Choosing N-representability conditions beyond P, Q and G: 6 electrons in 6 orbitals of GeC²⁺ at 3.90 Å

GeC²⁺, with its nuclei 3.90 Å apart along z. We keep 6 electrons in 6 localized RHF/def2-SVP orbitals, and freeze the other 30. Filled in the mean field: 1 = s(C), 2 = s(Ge), 3 = σ(Ge–C). Empty: 4 = px(Ge), 5 = py(Ge), 6 = σ*(Ge–C).

H = Σ h_pq E_pq + ½ Σ (pq|rs)(E_pq E_rs − δ_qr E_ps), where E_pq = a_p†a_q + b_p†b_q, and a and b annihilate up and down electrons. Our bounds are for this finite model, defined by these rounded integrals, with h_pq = h_qp, (pq|rs) = (qp|rs) = (rs|pq) and all others zero. All energies are in millihartree.
h11 = −2806, h22 = −2156, h33 = −2370, h44 = −1751, h55 = −1751, h66 = −1923, h13 = −79, h16 = 27, h23 = −38, h26 = −89, h36 = 254
(11|11) = 592, (11|22) = 132, (11|33) = 479, (11|44) = 129, (11|55) = 129, (11|66) = 221, (22|22) = 438, (22|33) = 181, (22|44) = 375, (22|55) = 375, (22|66) = 336, (33|33) = 445, (33|44) = 169, (33|55) = 169, (33|66) = 248, (44|44) = 362, (44|55) = 320, (44|66) = 290, (55|55) = 362, (55|66) = 290, (66|66) = 312
(13|13) = 90, (16|16) = 22, (23|23) = 12, (24|24) = 79, (25|25) = 79, (26|26) = 67, (34|34) = 3, (35|35) = 3, (36|36) = 92, (45|45) = 21, (46|46) = 18, (56|56) = 18
(11|13) = −20, (11|16) = 10, (11|23) = 8, (11|26) = 20, (11|36) = −161, (22|12) = −1, (22|13) = 13, (22|16) = −11, (22|23) = −5, (22|26) = −2, (22|36) = 85, (33|13) = 17, (33|16) = −7, (33|23) = 10, (33|26) = 24, (33|36) = −119, (44|12) = −1, (44|13) = 12, (44|16) = −9, (44|23) = −3, (44|26) = 1, (44|36) = 67, (55|12) = −1, (55|13) = 12, (55|16) = −9, (55|23) = −3, (55|26) = 1, (55|36) = 67, (66|12) = −1, (66|13) = 14, (66|16) = −10, (66|23) = 1, (66|26) = 5, (66|36) = 32
(12|23) = −1, (12|26) = −2, (13|16) = −45, (13|23) = 3, (13|26) = 4, (13|36) = 3, (16|23) = −1, (16|26) = −1, (16|36) = −3, (23|26) = 28, (23|36) = −2, (24|34) = −1, (24|46) = 1, (25|35) = −1, (25|56) = 1, (26|36) = −4, (34|46) = 7, (35|56) = 7

How cheaply can we bound the energy E of the lowest singlet to within 0.15? The variational 2-RDM (two-electron reduced density matrix) lower bound, or bootstrap, is a semidefinite program. Its unknowns are the one- and two-body moments (expectation values), and it minimizes ⟨H⟩ under conditions that the true state meets. The moments that it finds, the minimizer, need not be those of any state. They can be taken real, and averaged over spin rotations and the changes of orbitals' signs that leave H unchanged. We start with the sum rules ⟨N⟩ = 6, ⟨E_pq N⟩ = 6⟨E_pq⟩ and ⟨S²⟩ = 0, and with ⟨O†O⟩ ≥ 0 for every O that removes two electrons (the P condition), adds two (Q) or moves one (G). At each step we try further conditions, going on to larger ones, up to a limit, if none gains much. We shortlist them by their results, and from that list keep the cheapest that meets the target, or else the cheapest that gains at least nine tenths as much as the best.

For orbital 1, say, α1 = a1†a1, β1 = b1†b1, α1′ = 1 − α1, n1 = E11, m1 = 2 − n1, S1 is its spin, and z1, s1 and d1 project on zero, single and double occupation. A configuration lists the number of electrons in each orbital. The upper bound comes from a trial state, here the lowest singlet eigenvector, at −10293.292. Its main configurations, with their weights rounded down, are 222000 60.9%, 221001 19.5%, 220002 15.9%, 202200 0.72%, 202020 0.72%, 211002 0.39%. Numbers are computed in floating point unless they are called proved. Proved bounds are rounded outwards. Unproved energies and gains can be off by 1 in their last digit, as we round them so that they add up. Working uses the printed numbers, an expectation value given without working uses the unrounded moments, and a 0 may be a small number rounded.

Step 1. P, Q and G give −10295.446, which leaves a gap of 2.154. We show a few of the moments, rounded, in units of 10⁻⁴. We mostly pick ones that differ a lot from the trial state's, or that a test below depends on.
moment | meaning | trial state | minimizer
z2 | s(Ge) empty | 252 | 314
m2n4 | holes in s(Ge) times electrons in px(Ge) | 481 | 733
m2n5 | holes in s(Ge) times electrons in py(Ge) | 481 | 733
S2·S3 | spin correlation of s(Ge) and σ(Ge–C) | −30 | −129
S3·S4 | spin correlation of σ(Ge–C) and px(Ge) | 0 | −199
S3·S5 | spin correlation of σ(Ge–C) and py(Ge) | 0 | −199
E62² | a pair from s(Ge) to σ*(Ge–C) | −537 | −807
Against the trial state, the minimizer changes the terms of H that move no electrons by +0.86. Among the others, it saves most on moving a pair from s(Ge) to σ*(Ge–C) (−1.81), then a pair from s(Ge) to px(Ge) (−1.57), then a pair from s(Ge) to py(Ge) (−1.57).
With K = n4 + n5 + n6 electrons excited, ⟨K(K − 1)⟩/⟨K⟩ would be 1 for double excitations alone. It is 0.75 in the trial state and 0.89 in the minimizer, whose excitations come in larger bunches.

Erdahl's T1 condition is ⟨O†O + OO†⟩ ≥ 0 for any sum O of products of three annihilators. The three-body terms cancel. T2 is like T1, but for products of a creator followed by two annihilators. The negative eigenvalues of the whole T1 matrix, over spin orbitals, add up to −1056 in those units, with most weight on products of the orbitals 246 (15%), 256 (15%), 336 (14%) and 245 (8%). Those of T2 add up to −4392, led by 2†23 (11%), 2†26 (10%), 3†25 (7%) and 3†24 (7%).

To find the numbered tests, we scan thousands of simple inequalities at the minimizer, and pick a few that it breaks, favouring short ones with a large estimated gain.

(1) This tests the amplitude for moving a pair from px(Ge) to py(Ge) with the T1 operators u = a2a4b4 and v = a2a5b5, writing (u,v) for ⟨u†v + vu†⟩.
(u,u) = ⟨α2α4β4 + α2′α4′β4′⟩ = ⟨α2′ − α2′α4 − α2′β4 + α4β4⟩ = 342 − 177 − 189 + 157 = 133
(v,v) = ⟨α2α5β5 + α2′α5′β5′⟩ = ⟨α2′ − α2′α5 − α2′β5 + α5β5⟩ = 342 − 177 − 189 + 157 = 133
(u,v) = ⟨a5†b5†b4a4⟩ = 157
For O = u − v, (O,O) = 133 + 133 − 2(157) = −48, which is impossible. The trial state gives 64. Mixing in 48/112 ≈ 43% of the trial state would repair it, so alone it can close at most that much of the gap.

(2) X = α2′ + α3′ − β2′ takes integer values, so X(X − 1) ≥ 0.
⟨½X(X − 1)⟩ = ⟨β2′ − α2′β2′ + α2′α3′ − β2′α3′⟩ = 342 − 314 + 185 − 271 = −58, which is impossible. The trial state gives 0.5.

T2′ extends T2 by letting each of its two squares add its own single annihilators, on any of the same orbitals, to O. Braces limit O to some orbitals. Three sets in braces give the orbitals for each of O's three factors. Doublet or quartet limits O to that spin. We can ask that a few orbitals have a positive reduced density matrix, with only the electron numbers and spins that the other orbitals can complete. Its higher moments are new unknowns, shared with any other condition on those orbitals.
A condition's cost is its number of Lagrange multipliers: one for an equation or inequality, and r(r + 1)/2 for each spin block with r rows, which makes 2034 for P, Q and G. Its least eigenvalue is that of its matrix at the current minimizer, in the moments' units, with a row for each distinct product of operators. Its gain is the rise in the bound when we add it and solve again. A density matrix has a row for each allowed state. Higher moments are chosen to make the least eigenvalue as large as possible, even where kept conditions share them.
To search for good orbitals for a type of condition, we estimate the gains of many choices, solve with up to three of the most promising, and list the best. Other candidates may just take the orbitals of a numbered test. In all we solve with 14 conditions, and list 9.
condition | cost | least eigenvalue | gain
(2) alone | 1 | – | 0.450
(1) alone | 1 | – | 0.018
(2) for every choice of orbitals | 30 | – | 0.486
T2 on {2,3} | 39 | −61 | 0.468
T1 on {2}{4,5}{3,5,6} | 81 | −61 | 0.122
density matrix of {2,3,6} | 105 | −17 | 1.352
T2′ on {2,3,6}†{2}{3,6} | 192 | −142 | 1.104
density matrices of all pairs | 225 | −32 | 0.544
doublet T1 on {2,3}{4,5}{2,4,5,6} | 253 | −95 | 0.387
We keep the density matrix of {2,3,6}, and the gap falls to 0.802.

Step 2.
moment | meaning | trial state | minimizer
d4 | px(Ge) doubly occupied | 120 | 139
n6 | electrons in σ*(Ge–C) | 5476 | 5395
m2m3 | holes in s(Ge) times holes in σ(Ge–C) | 310 | 514
m2n6 | holes in s(Ge) times electrons in σ*(Ge–C) | 401 | 595
E42² | a pair from s(Ge) to px(Ge) | −2158 | −2291

The negative eigenvalues of T1 add up to −67, led by 336 (45%), 224 (14%), 225 (14%) and 366 (11%). Those of T2 add up to −692, led by 6†36 (9%), 4†36 (6%), 5†36 (6%) and 4†34 (5%).

(3) Let T = S3 + S4 + S5, the spin of σ(Ge–C), px(Ge) and py(Ge), and X = s3 − s4 − s5. If just 3 is singly occupied, X = 1 and a spin is left over, so T² ≥ ¾. Otherwise X ≤ 0. So T² ≥ ¾X.
⟨T² − ¾X⟩ = ⟨(3/2) s4 + (3/2) s5 + 2 S3·S4 + 2 S3·S5 + 2 S4·S5⟩ = (3/2)(4) + (3/2)(4) + 2(−10) + 2(−10) + 2(1) = −26, which is impossible. The trial state gives 0.

(4) This tests the amplitude for moving an electron from s(C) to σ(Ge–C) with the T2 operators u = b6†a3a6, v = b3†a3a6 and w = b6†a1a6.
(u,u) = ⟨α3α6β6′ + α3′α6′β6⟩ = ⟨α6 − α3′α6 + α3′β6 − α6β6⟩ = 12
(v,v) = ⟨α3β3′α6 + α3′β3α6′⟩ = ⟨α3′ − α3′β3′ − α3′α6 + β3′α6⟩ = 45
(w,w) = ⟨α1α6β6′ + α1′α6′β6⟩ = ⟨α6 − α1′α6 + α1′β6 − α6β6⟩ = 976
(u,v) = ⟨b6†b3α3′ − b6†b3α6⟩ = −1
(u,w) = ⟨a3†a1α6 − a3†a1β6⟩ = 138
(v,w) = ⟨−a3†b6†b3a1⟩ = 107
For O = 6u + 2v − w, (O,O) = 36(12) + 4(45) + 976 + 24(−1) − 12(138) − 4(107) = −520, which is impossible. The trial state gives 28.1.

(5) X = β1′ + β3′ + α6 − β6 takes integer values, so X(X − 1) ≥ 0.
⟨½X(X − 1)⟩ = ⟨β6 + β1′β3′ + β1′α6 − β1′β6 + β3′α6 − β3′β6 − α6β6⟩ = 2697 + 0 + 13 − 32 + 1652 − 2636 − 1702 = −8, which is impossible. The trial state gives 0.5.

We solve with 18 conditions, and list 12.
condition | cost | least eigenvalue | gain
(3) alone | 1 | – | 0.020
(5) alone | 1 | – | 0.019
density matrix of {3,5} | 15 | −1.2 | 0.001
T2 on {3,5} | 39 | −4.6 | 0.001
doublet T1 on {3,6}{3,6}{1,2,6} | 55 | −8.9 | 0.035
(3) for every choice of orbitals | 60 | – | 0.020
(5) for every choice of orbitals | 60 | – | 0.020
density matrix of {1,3,6} | 105 | −0.84 | 0.164
T2′ on {4,5}†{3}{4,5} | 115 | −5.2 | 0.020
(4) for every choice of orbitals | 120 | – | 0.043
T1 on {1,3,6}{2,3,6}{2,3,6} | 163 | −18 | 0.139
T2′ on {2,3,6}†{2}{3,6} | 192 | 0 | 0.000
The last addition has cut the gain of T2′ on {2,3,6}†{2}{3,6} from 1.104 to 0.000. We keep the density matrix of {1,3,6}, and the gap falls to 0.638.

Step 3.
moment | meaning | trial state | minimizer
d4 | px(Ge) doubly occupied | 120 | 134
d5 | py(Ge) doubly occupied | 120 | 134
m2m3 | holes in s(Ge) times holes in σ(Ge–C) | 310 | 427
m3n5 | holes in σ(Ge–C) times electrons in py(Ge) | 135 | 224
E42² | a pair from s(Ge) to px(Ge) | −2158 | −2267

The negative eigenvalues of T1 add up to −14, led by 336 (53%), 366 (25%), 166 (6%) and 136 (5%). Those of T2 add up to −294, led by 6†36 (7%), 2†22 (6%), 4†34 (5%) and 5†35 (5%).

(6) This tests the amplitude for moving an electron from σ(Ge–C) to σ*(Ge–C) with the T2 operators u = b4†a3a4, v = b4†a4a6, w = b5†a3a5 and x = b5†a5a6.
(u,u) = ⟨α3α4β4′ + α3′α4′β4⟩ = ⟨α4 − α3′α4 + α3′β4 − α4β4⟩ = 143 − 60 + 51 − 134 = 0
(v,v) = ⟨α4β4′α6 + α4′β4α6′⟩ = ⟨β4 − α4β4 + α4α6 − β4α6⟩ = 143 − 134 + 46 − 49 = 6
(w,w) = ⟨α3α5β5′ + α3′α5′β5⟩ = ⟨α5 − α3′α5 + α3′β5 − α5β5⟩ = 143 − 60 + 51 − 134 = 0
(x,x) = ⟨α5β5′α6 + α5′β5α6′⟩ = ⟨β5 − α5β5 + α5α6 − β5α6⟩ = 143 − 134 + 46 − 49 = 6
(u,v) = ⟨−a6†a3α4 + a6†a3β4⟩ = −10 + 3 = −7
(u,w) = ⟨−a4†b5†b4a5⟩ = 3
(u,x) = 0
(v,w) = 0
(v,x) = ⟨−a4†b5†b4a5⟩ = 3
(w,x) = ⟨−a6†a3α5 + a6†a3β5⟩ = −10 + 3 = −7
For O = u + v − w − x, (O,O) = 0 + 6 + 0 + 6 + 2(−7) − 2(3) − 2(0) − 2(0) − 2(3) + 2(−7) = −28, which is impossible. The trial state gives 0.

We solve with 28 conditions, and list 12. From a long list like this one we also drop some at random, but never the best of all.
condition | cost | least eigenvalue | gain
density matrix of {1,2} | 15 | 0.28 | 0.000
T2 on {1,2} | 39 | 12 | 0.000
T2′ on {4}†{4}{3,6} | 58 | −4.7 | 0.000
T2 on {4,5}†{3,6}{4,5} | 172 | −7.8 | 0.120
quartet T2 on {4,5}†{1,4,5,6}{3,4,5,6} | 210 | −7.9 | 0.125
T1 on {1,2,3,6} | 220 | −5.1 | 0.063
T2′ on {4,5}†{3,6}{4,5} | 336 | −7.8 | 0.120
density matrices of {1,2,3}, {3,4,5}, {3,4,6} and {3,5,6} | 420 | −0.35 | 0.124
quartet T2 on {4,5}†{1,3,4,5,6}{2,3,4,5,6} | 465 | −7.9 | 0.125
all of T1 | 2695 | −5.8 | 0.074
T2′ on {1,2,3,4,5,6}†{3,6}{3,4,5,6} | 4035 | −7.8 | 0.123
T2 on {2,3,4,5,6} | 9150 | −14 | 0.163
We keep T2 on {2,3,4,5,6}, and the gap falls to 0.475.

Step 4.
moment | meaning | trial state | minimizer
m2m3 | holes in s(Ge) times holes in σ(Ge–C) | 310 | 406
m2n6 | holes in s(Ge) times electrons in σ*(Ge–C) | 401 | 500
m3n4 | holes in σ(Ge–C) times electrons in px(Ge) | 135 | 210
E42² | a pair from s(Ge) to px(Ge) | −2158 | −2228
E52² | a pair from s(Ge) to py(Ge) | −2158 | −2228
Against the trial state, the minimizer changes the terms of H that move no electrons by +0.73. Among the others, it saves most on moving a pair from s(Ge) to px(Ge) (−0.55), then a pair from s(Ge) to py(Ge) (−0.55), then a pair from s(Ge) to σ*(Ge–C) (−0.36).

The negative eigenvalues of T2 add up to −238, led by 4†36 (9%), 5†36 (9%), 2†22 (6%) and 6†36 (6%).

We solve with 5 conditions, and list 4.
condition | cost | least eigenvalue | gain
quartet T2 on {4,5}†{1,3,4,5,6}{2,3,4,5,6} | 465 | −0.14 | 0.003
density matrix of {2,4,5,6} | 860 | −0.30 | 0.392
T2′ on {1,2,3,6} | 2928 | −12 | 0.166
T2 on {1,2,3,5,6} | 9150 | −11 | 0.129
We keep the density matrix of {2,4,5,6}, and the gap falls to 0.083.

These four additions cost 10220, and meet the target. Leaving out each addition in turn would lose 0.103, 0.002, 0.064 and 0.392. So T2 on {2,3,4,5,6}, the costliest that the target can spare, could now be dropped, which would save 9150 and leave a gap of 0.147. For comparison, P, Q and G would leave 1.115 with all of T1 at a cost of 2695, or 0.004 with all of T2′ at a cost of 30201.

For the conditions that we kept, the Lagrange multipliers write H as a constant plus terms with nonnegative expectation values (a sum-of-squares certificate, too long to print). Rounding them and the trial state, checking in exact arithmetic and rounding the result outwards proves −10293.375 ≤ E ≤ −10293.291.
Evaluating the certificate in the trial state shows where the remaining gap is, rounded so as to add up: 0.002 in P, 0.010 in Q, 0.037 in G, 0.017 in the density matrix of {2,3,6}, 0.002 in the density matrix of {1,3,6}, 0.011 in T2 on {2,3,4,5,6} and 0.004 in the density matrix of {2,4,5,6}.